Weighted clusters for the spin-1/2 Heisenberg model in a field on a 2/5-depleted body-centred cubic lattice, J = (1, 0.5), h = 0.8

Spins 1/2 sit on an infinite body-centred cubic lattice with 2/5 of its sites removed. Its 3D cell has three sites (A, B1, B2), and B1(1,0,0) is B1 shifted by (1,0,0) cells. Each cell's seven bonds form two symmetry classes:
class 1, J₁ = 1: A–B1, A–B1(1,0,0), A–B1(0,−1,0), A–B2, A–B2(1,0,0), A–B2(1,1,0) (making sheets)
class 2, J₂ = 0.5: B1–B2(0,0,−1) (making dimers)
H = Σ J Sᵢ·Sⱼ − h Σ Sᶻᵢ counts each bond once, with h = 0.8 and ħ = 1. Bound the ground-state energy per site, e.

Bounds are rounded outwards (lower ones down, upper ones up), and the levels in the term-by-term sum down. Unless stated otherwise, gaps and percentages come from the printed numbers.

Let c₁, c₂ be the means of ⟨S·S⟩ over each class and m(A), m(B) those of ⟨Sᶻ⟩ over each letter's sites. Then e = 2c₁ + (1/6)c₂ − (4/15)m(A) − (8/15)m(B). Let each bond take the field (2/15)|J| from an A site and (8/35)|J| from a B site. One bond splits by its total Sᶻ, with levels −0.25 ± √(0.5² + (1/21)²), 29/420, 181/420 in class 1; −0.375, 0.125, 3/280, 67/280 in class 2. Term by term, e ≥ −2 × 0.7523 − (1/3) × 0.375 = −1.6296.

Any state bounds e from above. These repeat a unit along the given cell vectors, perhaps with commuting or disjoint gates on top, so that interval arithmetic can evaluate them on the infinite lattice.
optimized unit | repeated by | e ≤
six unentangled spins | (1,0,0) (0,1,2) (0,1,0) | −0.6053
six spins with 14 commuting gates exp(−iθSᶻSᶻ), one a bond, in local axes | (1,0,0) (0,1,2) (0,1,0) | −0.7249
one 15-site cluster | (2,1,0) (1,−1,1) (0,1,1) | −0.6960
one 15-site cluster joined by three 4-site and one 3-site gate | (1,2,0) (1,0,1) (1,−1,−1) | −0.7293

For Anderson's cluster bound, spread one cell's total couplings, 6 for c₁, 0.5 for c₂, −0.8 for m(A) and −1.6 for m(B), over the matching terms in a cluster, to make an operator W. Averaged over its symmetry copies, ⟨W⟩ = 3e in the ground state, so e ≥ λ/3 for its lowest eigenvalue λ. The weights can be tuned, and other terms added with weights that cancel over equivalent places, since neither changes that average. These are six of 48 clusters tried with tuned weights, each the best trade-off of bound and simplicity in its size range, except III, picked as a weaker contrast:
I, B1 with its four neighbours: B1, B2(0,0,−1), A, A(−1,0,0), A(0,1,0)
II, A with five of its six neighbours and one further site: A, B1, B1(1,0,0), B1(0,−1,0), B2, B2(1,1,0), B2(0,0,−1)
III, a class-2 bond with its six neighbours: B1, B2(0,0,−1), A, A(−1,0,0), A(0,1,0), A(0,0,−1), A(−1,0,−1), A(−1,−1,−1)
IV, a class-1 bond with seven of its eight neighbours: A, B1, B2(0,0,−1), B2, B2(1,1,0), A(−1,0,0), A(0,1,0), B1(1,0,0), B1(0,−1,0)
V, a class-1 bond with its eight neighbours and two further sites: A, B1, B2(0,0,−1), B2(1,0,0), B2, B2(1,1,0), A(−1,0,0), A(0,1,0), B1(1,0,0), B1(0,−1,0), A(1,1,0), A(−1,−1,0)
VI, a class-1 bond with its eight neighbours and four further sites: A, B1, B2(0,0,−1), B2(1,0,0), A(−1,0,0), A(0,1,0), B2(0,1,0), B2, B2(1,1,0), A(−1,0,−1), B1(1,0,0), B1(0,−1,0), A(1,1,0), A(−1,−1,0)

The table has certified lower bounds on e, with the number of free weights in brackets. The gap is from a row's best bound to the best trial state's energy, relative to that energy's magnitude, 0.7293.
cluster | sites | bonds by class | equal weights | tuned weights | added pair terms | added three-site terms | gap | seconds
I | 5 | 3+1 | −1.0370 | −0.8887 (1) | none free | none free | 22% | 0.1
II | 7 | 5+1 | −0.8697 | −0.8315 (5) | −0.8314 (15) | −0.8314 (41) | 14% | 0.4
III | 8 | 6+1 | −0.8851 | none free | none free | none free | 21% | 0.3
IV | 9 | 9+1 | −0.9118 | −0.8196 (8) | −0.8103 (28) | −0.8095 (96) | 11% | 2
V | 12 | 14+1 | −0.8864 | −0.7877 (13) | −0.7749 (59) | not run | 6.3% | 7
VI | 14 | 17+1 | −0.9207 | −0.7854 (17) | −0.7713 (79)* | not run | 5.8% | 63
A * marks a search that stopped early. On VI, tuned weights close 71% of the gap from −0.9207 and added pair terms 7.4%. The 7 sites of II beat the 8 of III by 0.0537.

Number the sites of V from 1 to 12. Each row's terms share its weight evenly.
for | terms | equal weight | mean in a ground state of that W | tuned weight
c₁ | 1–2 | 3/7 | −0.255 | 1.088
c₁ | 1–4 | 3/7 | −0.311 | 0.801
c₁ | 1–5, 1–6 | 6/7 | −0.303 | 1.717
c₁ | 1–9, 1–10 | 6/7 | −0.303 | 1.639
c₁ | 2–7, 2–8 | 6/7 | −0.386 | 0.401
c₁ | 5–7, 6–8 | 6/7 | −0.418 | 0.139
c₁ | 5–12, 6–11 | 6/7 | −0.385 | 0.139
c₁ | 9–11, 10–12 | 6/7 | −0.538 | 0.076
c₂ | 2–3 | 0.5 | −0.305 | 0.5
m(A) | 1 | −0.16 | −0.169 | −0.582
m(A) | 7, 8 | −0.32 | −0.043 | −0.14
m(A) | 11, 12 | −0.32 | −0.137 | −0.078
m(B) | 2 | −8/35 | 0.050 | −0.739
m(B) | 3 | −8/35 | 0.311 | −0.348
m(B) | 4 | −8/35 | 0.414 | −0.063
m(B) | 5, 6 | −16/35 | 0.168 | −0.281
m(B) | 9, 10 | −16/35 | 0.208 | −0.169
Equal weights let c₁ be −0.538 on 9–11 but −0.255 on the equivalent 1–2. Tuning gives these two terms the weights 0.038 and 1.1, and both means become −0.329 in a mixture of the tuned W's lowest states. For total Sᶻ = 0, 1, 2, 3, 4, W's lowest levels are −2.3173, −2.3629, −2.3631, −2.3380, −2.2730, and no other sector goes below the least of them. With these rounded weights, interval Cholesky factorization proves W ≥ −2.3631, so e ≥ −0.7877.

That optimum still tells apart operators that the lattice makes equivalent. Added terms equalize the sets (a), (b) and (c) in turn, each the best of up to four tried, using seven of the 46 further free weights.
set | added terms | mean just before its turn | weight
(a) | SˣSˣ + SʸSʸ on 1–3 | 0.124 | −0.26
(a) | SˣSˣ + SʸSʸ on 3–7, 3–8 | 0.232 | 0.26
(b) | SˣSˣ + SʸSʸ on 2–11, 2–12 | −0.164 | 0.33
(b) | SˣSˣ + SʸSʸ on 4–11, 4–12 | −0.205 | −0.19
(b) | SˣSˣ + SʸSʸ on 5–8, 6–7 | −0.186 | −0.02
(b) | SˣSˣ + SʸSʸ on 7–10, 8–9 | −0.200 | −0.12
(c) | Sᶻ₄Sᶻ₇, Sᶻ₄Sᶻ₈ | −0.108 | −0.21
(c) | Sᶻ₅Sᶻ₁₁, Sᶻ₆Sᶻ₁₂ | −0.076 | 0.21
(c) | Sᶻ₇Sᶻ₉, Sᶻ₈Sᶻ₁₀ | −0.097 | −0.02
(c) | Sᶻ₁₀Sᶻ₁₁, Sᶻ₉Sᶻ₁₂ | −0.082 | 0.02
The 17 earlier weights are now 1.11, 0.74, 1.62, 1.49, 0.69, 0.15, 0.15, 0.05, 0.5, −0.5, −0.2, −0.1, −0.94, −0.3, 0.01, −0.27, −0.1. With this rounding, W ≥ −2.3384, so e ≥ −0.7795, a gain of 0.0082. With unrounded weights, the three steps bring 65%, 21% and 14% of the gain. The table's −0.7749 comes from a separate certificate, with all 59 free weights tuned to seven decimals.

The best lower bound is the table's entry for VI with added pair terms, whose certificate isn't printed. So −0.7713 ≤ e ≤ −0.7293, which is 0.1240 to 0.1660 below the unentangled state's −0.6053. Diagonalizing 12 sites with periods (1,2,1) (1,0,1) (1,0,−1) gives an uncertified −0.7474.
uncertified mean | optimum of cluster VI | best trial state | difference × coefficient in e
c₁ | −0.3236 | −0.3141 | 0.0190
c₂ | −0.0777 | 0.1929 | 0.0451
m(A) | −0.1893 | −0.3791 | 0.0506
m(B) | 0.3023 | 0.4395 | −0.0732
The last column adds up to 0.0415, which differs from cluster VI's gap of 0.0420 as its optimum's means are only approximate.

Retuning cluster V, without added terms, at other values of h gives these bounds, beside its uncertified means:
h | e ≥ | c₁ | c₂ | m(A) | m(B)
0.2 | −0.7400 | −0.33 | −0.46 | −0.02 | 0.04
0.4 | −0.7470 | −0.33 | −0.41 | −0.04 | 0.10
0.6 | −0.7629 | −0.33 | −0.23 | −0.12 | 0.23
1 | −0.8175 | −0.33 | −0.04 | −0.21 | 0.34
1.2 | −0.8493 | −0.33 | −0.02 | −0.21 | 0.35
1.6 | −0.9159 | −0.32 | 0.003 | −0.20 | 0.36
Used as a trial state at another h, the original ground state has energy e + (−(1/3)m(A) − (2/3)m(B))(h − 0.8), which can't be below that row's bound. Since e ≤ −0.7293, h = 1.6 gives (1/3)m(A) + (2/3)m(B) ≤ (−0.9159 + 0.7293)/(−0.8) ≤ 0.234 and h = 0.2 gives (1/3)m(A) + (2/3)m(B) ≥ (−0.7400 + 0.7293)/0.6 ≥ −0.018.